Two electrons in an elliptic quantum dot in a magnetic field

Two electrons in a trap with frequencies 1 and 1.8, and a magnetic field of cyclotron frequency 1.5, have the relative Hamiltonian H = p² + ¼[1.5625x² + 3.8025y²] − 0.75L + λ/r on ℝ², in oscillator units, with λ = 6 and L the angular momentum. E₁ ≤ E₂ ≤ … are its singlet levels that are even under inversion.

Bounds, including ρ, are rounded outwards (lower ones down, upper ones up), and the starting bound on E₁₀ is lowered by a further 0.001. Gaps come from the printed numbers.

At λ = 0 the modes have frequencies ½[√(2.8² + 1.5²) ∓ √(0.8² + 1.5²)], so the levels 0.738238(i + ½) + 2.438238(j + ½), with i + j even, begin with 1.5882 at (0, 0), 3.0647 at (2, 0), 4.5412 at (4, 0), 4.7647 at (1, 1), 6.0177 at (6, 0), 6.2412 at (3, 1), 6.4647 at (0, 2), 7.4941 at (8, 0), 7.7177 at (5, 1) and 7.9412 at (2, 2). The tangent 6/r ≥ 9/2.31 − 3r²/2.31³ takes 0.97352 off each squared trap frequency, leaving modes 0.1151 and 2.1283. So E₁ ≥ 5.017 from 3.8961 + 0.5 × 0.1151 + 0.5 × 2.1283 and E₂ ≥ 5.248 from 3.8961 + 2.5 × 0.1151 + 0.5 × 2.1283.

Trial functions are rᵏ exp(ilθ) exp(−0.4r²), with θ the angle from the x axis and |l| ≤ k ≤ D, where the two lowest powers of l = 0 enter only as 1 + λr to keep ⟨H²⟩ finite. H sends rᵏ to (l² − k²)rᵏ⁻² + λrᵏ⁻¹ + (1.6k + 1.6 − 0.75l)rᵏ + (0.310625 − 0.56 cos²θ)rᵏ⁺², and between l = −2, 0 and 2, cos²θ has diagonal 1/2, 1/2, 1/2 and couplings 1/4 and 1/4.

Levels rise with λ, and if Eₙ₊₁ ≥ ρ, a state with mean η < ρ and variance σ² proves Eₙ ≥ η − σ²/(ρ − η). So start from E₁₀ ≥ 7.94, and raise λ while the Ritz value of E₉ (D = 28) stays under that.
λ | Ritz values just below η | η − σ²/(ρ − η) | from here on
0.4 | 6.16, 6.49, 6.74, 7.62 | 7.8991 − (1.6×10⁻⁹)/(7.94 − 7.8991) | E₉ ≥ 7.899
1.1 | 5.73, 6.42, 6.88, 7.23 | 7.8423 − (4.4×10⁻⁷)/(7.899 − 7.8423) | E₈ ≥ 7.842
1.9 | 5.39, 6.29, 6.71, 7.32 | 7.7794 − (1.0×10⁻⁹)/(7.842 − 7.7794) | E₇ ≥ 7.779
2.7 | 4.86, 5.74, 6.77, 7.00 | 7.7328 − (6.6×10⁻¹⁰)/(7.779 − 7.7328) | E₆ ≥ 7.732
4.3 | 4.94, 5.83, 6.48, 7.56 | 7.6276 − (2.8×10⁻⁹)/(7.732 − 7.6276) | E₅ ≥ 7.627
4.4 | 4.99, 5.89, 6.53 | 7.5994 − (2.1×10⁻⁸)/(7.627 − 7.5994) | E₄ ≥ 7.599

At λ = 6, take ρ = 7.599. On the lowest three Ritz vectors, each negative eigenvalue μ of H − ρ against (H − ρ)² gives one of Lehmann's lower bounds ρ + 1/μ, from E₃ down. E₁'s gap is relative to its Coulomb shift 4.13.
D | functions | E₃ | E₂ | E₁ | σ² for E₁ | gap | time
4 | 12 | [6.82, 8.09] | [5.72, 7.02] | ≤ 5.851 | 0.33 | – | 10 ms
6 | 24 | [6.84, 7.55] | [5.75, 6.83] | [−1.59, 5.75] | 0.086 | 178% | 20 ms
8 | 40 | [6.89, 7.39] | [6.22, 6.74] | [5.692, 5.721] | 0.019 | 0.70% | 20 ms
12 | 84 | [7.239, 7.313] | [6.6849, 6.6940] | [5.71589, 5.71614] | 0.00042 | 0.0061% | 50 ms
16 | 144 | [7.3055, 7.3081] | [6.69255, 6.69273] | [5.7160754, 5.7160781] | 5.0×10⁻⁶ | 6.5×10⁻⁵% | 80 ms
24 | 312 | [7.30796159, 7.30796206] | [6.692710086, 6.692710106] | [5.716077590, 5.716077591] | 2.8×10⁻¹⁰ | 2.4×10⁻⁸% | 0.25 s
Neither 3.0647 nor 5.248 could have served as Temple's ρ for E₁. E₁'s trial state has weights 0.0002, 0.0088, 0.2135, 0.5254, 0.2057, 0.0403, 0.0055, 0.0006 in l = −4, −2, 0, 2, 4, 6, 8, 10, and under 0.0001 in each other l.